A moment hierarchy for spins 3/2 on a tube of 7 stacked squares

All 28 sites have spin s = 3/2. H = Σ J Sᵢ·Sⱼ over 52 bonds:
J = 1 on 1–2, 1–4, 1–5, 2–3, 2–6, 3–4, 3–7, 4–8, 5–6, 5–8, 5–9, 6–7, 6–10, 7–8, 7–11, 8–12, 9–10, 9–12, 9–13, 10–11, 10–14, 11–12, 11–15, 12–16, 13–14, 13–16, 13–17, 14–15, 14–18, 15–16, 15–19, 16–20, 17–18, 17–20, 17–21, 18–19, 18–22, 19–20, 19–23, 20–24, 21–22, 21–24, 21–25, 22–23, 22–26, 23–24, 23–27, 24–28, 25–26, 25–28, 26–27, 27–28
It has 7.2×10¹⁶ states and 16 site symmetries. Enclose its ground-state energy E₀.

Bounds are rounded outwards (lower ones down, upper ones up). Gaps and percentages come from the printed bounds.

Luttinger–Tisza. As a matrix, J + diag(μ) ⪰ 0 for μ = 3 on {1,2,3,4,25,26,27,28} and 4 on {5…24}. Then H + ½Σ μSᵢ² is a sum of squares, and E₀ ≥ −½Σ μ s(s+1) = −½(8×3×3.75 + 20×4×3.75) ≥ −195.00. With s² instead, unentangled states have ⟨H⟩ ≥ −117.00.

Or split H into solvable pieces and their symmetry images, and add up the minima. S(A) sums the spins on the sites A:
  0.5 S₅·S(1,6,8,9) ≥ −0.5×(3/2)×(6 + 1) = −5.25 [8 images]
  0.5 S₉·S(5,10,12,13) ≥ −0.5×(3/2)×(6 + 1) = −5.25 [8 images]
  0.5 S₁₃·S(9,14,16,17) ≥ −0.5×(3/2)×(6 + 1) = −5.25; likewise S₁₄·S(10,13,15,18), S₁₅·S(11,14,16,19) and S₁₆·S(12,13,15,20)
  0.5 S₁·S(2,4,5) ≥ −0.5×(3/2)×(9/2 + 1) = −4.125 [8 images]
Pairs in several pieces get their full J: 2×0.5 = 1 on 1–2, 1–5, 5–6, 5–9, 9–10, 9–13, 13–14 (and pairs equivalent by symmetry). So E₀ ≥ −8×5.25 − 8×5.25 − 4×5.25 − 8×4.125 = −138. Luttinger–Tisza's optimum would make 0.5 S₅·S(1,6,8,9) ≈ −7.5, below its minimum.

Matrix-product states of spin 0 keeping 10, 30, 100 and 300 multiplets (32 s) certify E₀ ≤ −131.85, −132.42, −132.45 and −132.45. From below, minimize ⟨H⟩ over moments that obey ⟨O†O⟩ ≥ 0 for O in a growing span of operators, and two commutator conditions that any ground state meets. Quadratics are Sᵢ·Sⱼ, Sᵢ×Sⱼ and the symmetric traceless tensors SᵢᵃSⱼᵇ (also with i = j). Gaps are relative to the best trial energy, −132.45:
  the identity and the 28 spins, which is Luttinger–Tisza with the best μ (44 moments, <0.1 s): E₀ ≥ −195.00, gap 47%
  + quadratics on the 52 bonds (509 moments, 0.3 s): E₀ ≥ −134.28, gap 1.4%
  + quadratics on 134 pairs within distance 2 (1927 moments, 5 s): E₀ ≥ −133.25, gap 0.60%
  + ⟨[H, Sᵢ·Sⱼ×Sₖ]⟩ = 0 on connected sites (1927 moments, 5 s): no gain at this precision
  + ⟨[O†, [H, O]]⟩ ≥ 0 on bonds (1927 moments, 5 s): no gain at this precision
So −4.759 ≤ E₀/28 ≤ −4.730. Entanglement gains at least −117 + 132.45 = 15.45, and the enclosure's width, 0.8, is 5.2% of that.

The quadratics gain 61.75 in reaching −133.25. That bound falls to −138.89 (9% of the gain lost) without Sᵢ·Sⱼ, falls to −168.76 (58% of the gain lost) without Sᵢ×Sⱼ and barely changes without the tensors.

Uncertified mean ⟨Sᵢ·Sⱼ⟩ in the last relaxation (trial state in brackets), for 72 of the 378 pairs:
  distance 1: −2.70 (−2.70) on 8 pairs like 1–2, −2.58 (−2.57) on 8 pairs like 1–5, −2.54 (−2.53) on 8 pairs like 5–6, −2.49 (−2.47) on 8 pairs like 5–9, −2.56 (−2.54) on 8 pairs like 9–10, −2.51 (−2.48) on 8 pairs like 9–13, −2.55 (−2.54) on 4 pairs like 13–14
  distance 2: 2.18 (2.18) on 4 pairs like 1–3
  distance 3: −2.10 (−2.10) on 8 pairs like 1–7
  distance 4: 1.98 (1.91) on 8 pairs like 1–11
The pieces' gap of 4.2% arises as the trial state's unrounded correlations give 0.5 S₅·S(1,6,8,9) ≈ −5.05 against −5.25, 0.5 S₉·S(5,10,12,13) ≈ −5.02 against −5.25, 0.5 S₁₃·S(9,14,16,17) ≈ −5.02 against −5.25 and 0.5 S₁·S(2,4,5) ≈ −3.98 against −4.125.

With ⟨H⟩ at most the trial energy, quadratics and commutators certify that in any ground state ⟨Sᵢ·Sⱼ⟩, averaged over the 8 pairs like 5–9, is in [−2.63, −2.25], out of [−3.75, 2.25]. Likewise S(S+1) ≤ 9, so the total spin is at most 2. As no loop is frustrated, Lieb–Mattis does better, and gives exactly 0.